Ground-state energy of a 1:1:1 mixture of vortices with Z = 3, 8 and 20 in 2 dimensions

Classical vortices of the species P, Q and R, with charges Z = 3, 8 and 20, fill a plane in the proportions 1:1:1. The pair energy is −Z_i Z_j ln r. A rigid background of charge density −1 neutralizes them, so a formula unit takes the area 31. Bound E₀, the infimum of the energy per formula unit PQR over all periodic arrangements, with any cell.

Bounds are rounded outwards (lower ones down, upper ones up). Gaps and other differences come from the printed bounds.

Spread each charge over a disc of radius a. That can only lower the repulsions, and the smeared system's field energy is nonnegative. Undoing the self-energy and the change in the background's attraction leaves (Z²/2)(ln a − 1/4) − πZa²/4 per particle (Onsager, Lieb and Narnhofer). With one radius for all, the best area is ΣZ²/ΣZ = 473/31, so a = 2.204 and E₀ ≥ 9.5 (bounds use the unrounded a). It's better to let each cover just the background that it neutralizes, which gives Z²(½ ln a − 3/8):
species | a | bound per particle | number
P | 0.97721 | −3.47877 | 1
Q | 1.5958 | −9.04462 | 1
R | 2.5231 | 35.10023 | 1
The sum is E₀ ≥ 22.576.

Neutral crystals can coexist as thick slabs, and their energies add. The table gives Ewald energies per particle. It has the pure crystals and the best compounds tried (overall or for this composition), whose free parameters are tuned within a range.
formula | structure type | if unmixed | change | value, at most
P | triangular | – | – | −3.473150
Q | triangular | – | – | −9.004693
R | triangular | – | – | 35.349742
PR | checkerboard | 15.938296 | −0.035 | 15.902943
PQR | three-sublattice | 7.623966 | 1.2 | 8.869789
PR₂ | snub square | 22.408778 | −0.023 | 22.385750
PR₂ | double rows (b/a = 3.73) | 22.408778 | −0.022 | 22.386475
P₆R | triangles in triangles | 2.072977 | −0.020 | 2.052602
The lowest combination with the right composition is Q + PR, with E ≤ 22.8012. Here PR is p4mm with a = 4.796, P at (0, 0), R at (1/2, 1/2). This state is 0.2252 above the better smearing bound. Overlaps account (from unrounded values) for 0.9% (P–R), 2.2% (Q–Q) and 10.7% (R–R), and field energy for the rest.

More generally, replace each pair energy by a smooth h_ij(r) that is no larger. If the matrix of Fourier transforms ĥ_ij(k) is positive semidefinite, the sum of h over all pairs and self-pairs is a sum of squares over k, so keeping k = 0 alone gives E₀ ≥ [Σ n_i n_j ∫(h_ij − v_ij)/31 − Σ n_i h_ii(0)]/2, where n = 1, 1, 1 and v_ij is the true pair energy. A semidefinite program takes h_ij as a Gaussian-smoothed pair energy plus a polynomial in r² times a Gaussian, and interval arithmetic verifies it. Its dual is the relaxed optimum, a set of neighbour shells (uncertified, and counted only above 0.02 neighbours) that no crystal need have. The uniform discs aren't among these functions, which is why a low degree can do worse. The table has the nearest shell of the pairs with R. Gaps are relative to ΣZ² = 473, the coupling of a formula unit.
method | R around P | R around Q | R around R | lower bound | gap | seconds (per Gaussian width)
one radius | – | – | – | 9.5 | 2.8% | –
own radii | – | – | – | 22.576 | 0.048% | –
degree 3 | 2.21 at 3.54 | 2.57 at 4.10 | 4.56 at 5.02 | 21.25 | 0.33% | 0.7
degree 7 | 2.57 at 3.38 | 2.33 at 3.97 | 3.56 at 4.92 | 22.597 | 0.043% | 1.0
degree 15 | 2.55 at 3.35 | 2.51 at 3.96 | 3.11 at 4.88 | 22.7076 | 0.020% | 3.2
degree 25 | 2.51 at 3.35 | 2.67 at 3.96 | 2.99 at 4.88 | 22.7107 | 0.019% | 6.0
So 22.7107 ≤ E₀ ≤ 22.8012. For comparison, Q has 6 Q around Q at 3.04; PR has 4 P around P at 4.80, 4 R around P at 3.39 and 4 R around R at 4.80.

Do the species mix? For one species with Z = 1 at density 1, the same method proves an energy ε of at least −0.6605588 per particle. By scaling, a fully separated state, whatever its crystals, has E ≥ Σ n Z²(ε + ¼ ln Z) ≥ 22.8718, and the pure crystals above give E ≤ 22.8719. The combination above is lower, so mixing saves between 0.0706 and 0.1612 per formula unit.